The equation of state of the extended Hubbard model on a chain with triangles, hexagons and four sites per cell

Spin-½ electrons move on an infinite one-dimensional lattice with sites A, B, C and D in each cell. Each cell's bonds, with the far end's cell offset in brackets, are of three types:
  α: A–B, A–C, B–D, C–D
  β: A–D
  γ: B–B(1), C–C(1)
Coordination numbers are 3 for A and D, and 4 for B and C.

  H = Σ_bonds [−t T_ij + V n_i n_j] + Σ_sites U d_i,

with T_ij = Σ_σ (c†_iσ c_jσ + h.c.), n_i = n_i↑ + n_i↓ and d_i = n_i↑ n_i↓. Here t = 1, V = 3 and U = 4. Let e(n) be the ground-state energy per site at n electrons per site. What do bounds on it prove about the chemical potential, the charge gap at n = 3/4 and phase separation?

Bounds are rounded outwards (lower ones down, upper ones up), and the lines' intercepts down. Percentages come from the printed numbers.

Lower bounds come from Anderson's argument. In a symmetry-averaged state equivalent terms have equal means, so one cell of H − μ Σ n_i has the same mean as any cluster operator h with the same total coefficient for each type of term. That mean is at least the lowest level of h over all particle numbers. The equivalent sites are A ~ D and B ~ C. The coefficients are optimized on the sites A0 B0 D0 B1, and then on A0 B0 C0 D0 A1 B1 C1 D1, in 2 s a point. Sites are named by position, so B1 is site B of cell 1. Upper bounds are from matrix-product states of bond dimension up to 56. The gap between the two is given relative to the energy that the upper bound gains over uncorrelated sites, filled at random so as to minimize just the on-site terms.

At n = 3/4, with sites numbered from 1 as listed, the coefficients on four sites, at μ = 8.18, round to
  h = −4(T_12 + T_23)/2 − T_13 − 2 T_24 + 8(d_1 + d_3)/2 + 4.04 d_2 + 3.96 d_4 + 12(n_1 n_2 + n_2 n_3)/2 + 3 n_1 n_3 + 6 n_2 n_4 − 16.36(n_1 + n_3)/2 − 11.53 n_2 − 4.83 n_4.
With 0, 1, 2, … electrons the lowest levels are about 0.00, −13.74, −22.829, −22.837, −22.844, −22.846, −19.70, 5.34, 34.56. The proved minimum gives e ≥ [−22.8460 + 8.18 × 3]/4 ≥ 0.423. A separate certificate, not shown, has less rounded coefficients, and its own minimum over all particle numbers gives 0.426.

The table's other lower bounds, including all those on 8 sites, come from separate certificates that are not shown. Unless stated otherwise, what follows uses the better lower bound in each row. Each certificate holds at every density, as a line of slope μ below e(n).
n | lower bound, 4 sites | lower bound, 8 sites | upper bound | uncorrelated sites | gap | the better bound's line
1/8 | −0.446 | −0.446 | −0.399 | 0.082 | 9.8% | −0.001 − 3.562n
1/4 | −0.891 | −0.760 | −0.655 | 0.328 | 11% | −0.76
1/2 | −0.864 | −0.497 | −0.425 | 1.313 | 4.1% | −1.434 + 1.874n
3/4 | 0.426 | 0.600 | 0.796 | 2.953 | 9.1% | −3.924 + 6.031n
1 | 2.938 | 3.057 | 3.144 | 5.250 | 4.1% | −8.245 + 11.302n
5/4 | 6.272 | 6.353 | 6.507 | 9.203 | 5.7% | −12.022 + 14.7n
3/2 | 10.962 | 11.104 | 11.650 | 13.813 | 25% | −24.52 + 23.749n
13/8 | 14.171 | 14.239 | 14.607 | 16.363 | 21% | −26.526 + 25.086n
7/4 | 17.393 | 17.447 | 17.750 | 19.078 | 23% | −27.527 + 25.699n
Exactly, e(0) = 0 and e(2) = 25.

Since e is convex, its slopes on either side of n lie between those of any chords to a lower and a higher density. The best chords give:
  n = 1/8: μ ≥ (−0.446 − 0)/0.125 ≥ −3.57 and μ ≤ (−0.655 + 0.446)/0.125 ≤ −1.67
  n = 1/4: μ ≥ (−0.760 + 0.399)/0.125 ≥ −2.89 and μ ≤ (−0.425 + 0.760)/0.25 ≤ 1.34
  n = 1/2: μ ≥ (−0.497 + 0.655)/0.25 ≥ 0.63 and μ ≤ (0.796 + 0.497)/0.25 ≤ 5.18
  n = 3/4: μ ≥ (0.600 + 0.425)/0.25 ≥ 4.10 and μ ≤ (3.144 − 0.600)/0.25 ≤ 10.18
  n = 1: μ ≥ (3.057 − 0.796)/0.25 ≥ 9.04 and μ ≤ (6.507 − 3.057)/0.25 ≤ 13.80
  n = 5/4: μ ≥ (6.353 − 3.144)/0.25 ≥ 12.83 and μ ≤ (11.650 − 6.353)/0.25 ≤ 21.19
  n = 3/2: μ ≥ (11.104 − 6.507)/0.25 ≥ 18.38 and μ ≤ (17.750 − 11.104)/0.25 ≤ 26.59
  n = 13/8: μ ≥ (14.239 − 11.650)/0.125 ≥ 20.71 and μ ≤ (17.750 − 14.239)/0.125 ≤ 28.09
  n = 7/4: μ ≥ (17.447 − 11.650)/0.25 ≥ 23.18 and μ ≤ (25 − 17.447)/0.25 ≤ 30.22
The charge gap at n = 3/4, the jump of the slope, is at most 10.18 − 4.10 = 6.08. Chords cannot show that it is positive.

If two densities coexist, e is linear between them. That rules out these pairs, and any that enclose them:
  0 and 1/4: mixed with weights 1/2 and 1/2, they have energy at least −0.380, but e(1/8) ≤ −0.399;
  1/8 and 1/2: mixed with weights 2/3 and 1/3, they have energy at least −0.463, but e(1/4) ≤ −0.655;
  1/4 and 3/4: mixed with weights 1/2 and 1/2, they have energy at least −0.080, but e(1/2) ≤ −0.425;
  1/2 and 1: mixed with weights 1/2 and 1/2, they have energy at least 1.280, but e(3/4) ≤ 0.796;
  3/4 and 5/4: mixed with weights 1/2 and 1/2, they have energy at least 3.476, but e(1) ≤ 3.144;
  1 and 3/2: mixed with weights 1/2 and 1/2, they have energy at least 7.080, but e(5/4) ≤ 6.507;
  5/4 and 7/4: mixed with weights 1/2 and 1/2, they have energy at least 11.900, but e(3/2) ≤ 11.650;
  13/8 and 2: mixed with weights 2/3 and 1/3, they have energy at least 17.826, but e(7/4) ≤ 17.750.

At a given μ the density minimizes e − μn. A line a + sn and a trial value Φ of e − μn then require a + (s − μ)n ≤ Φ.
  At μ = 2.5 the state with n = 1/2 reaches −1.675, so n ≥ (−1.675 + 1.434)/(1.874 − 2.5) ≥ 0.38 and n ≤ (−1.675 + 3.924)/(6.031 − 2.5) ≤ 0.64.
  At μ = 8 the state with n = 3/4 reaches −5.204, so n ≥ (−5.204 + 3.924)/(6.031 − 8) ≥ 0.65 and n ≤ (−5.204 + 8.245)/(11.302 − 8) ≤ 0.93.
  At μ = 14 the state with n = 5/4 reaches −10.993, so n ≥ (−10.993 + 8.245)/(11.302 − 14) ≥ 1.01 and n ≤ (−10.993 + 24.520)/(23.749 − 14) ≤ 1.39.
  At μ = 20 the state with n = 5/4 reaches −18.493, so n ≥ (−18.493 + 12.022)/(14.7 − 20) ≥ 1.22 and n ≤ (−18.493 + 26.526)/(25.086 − 20) ≤ 1.58.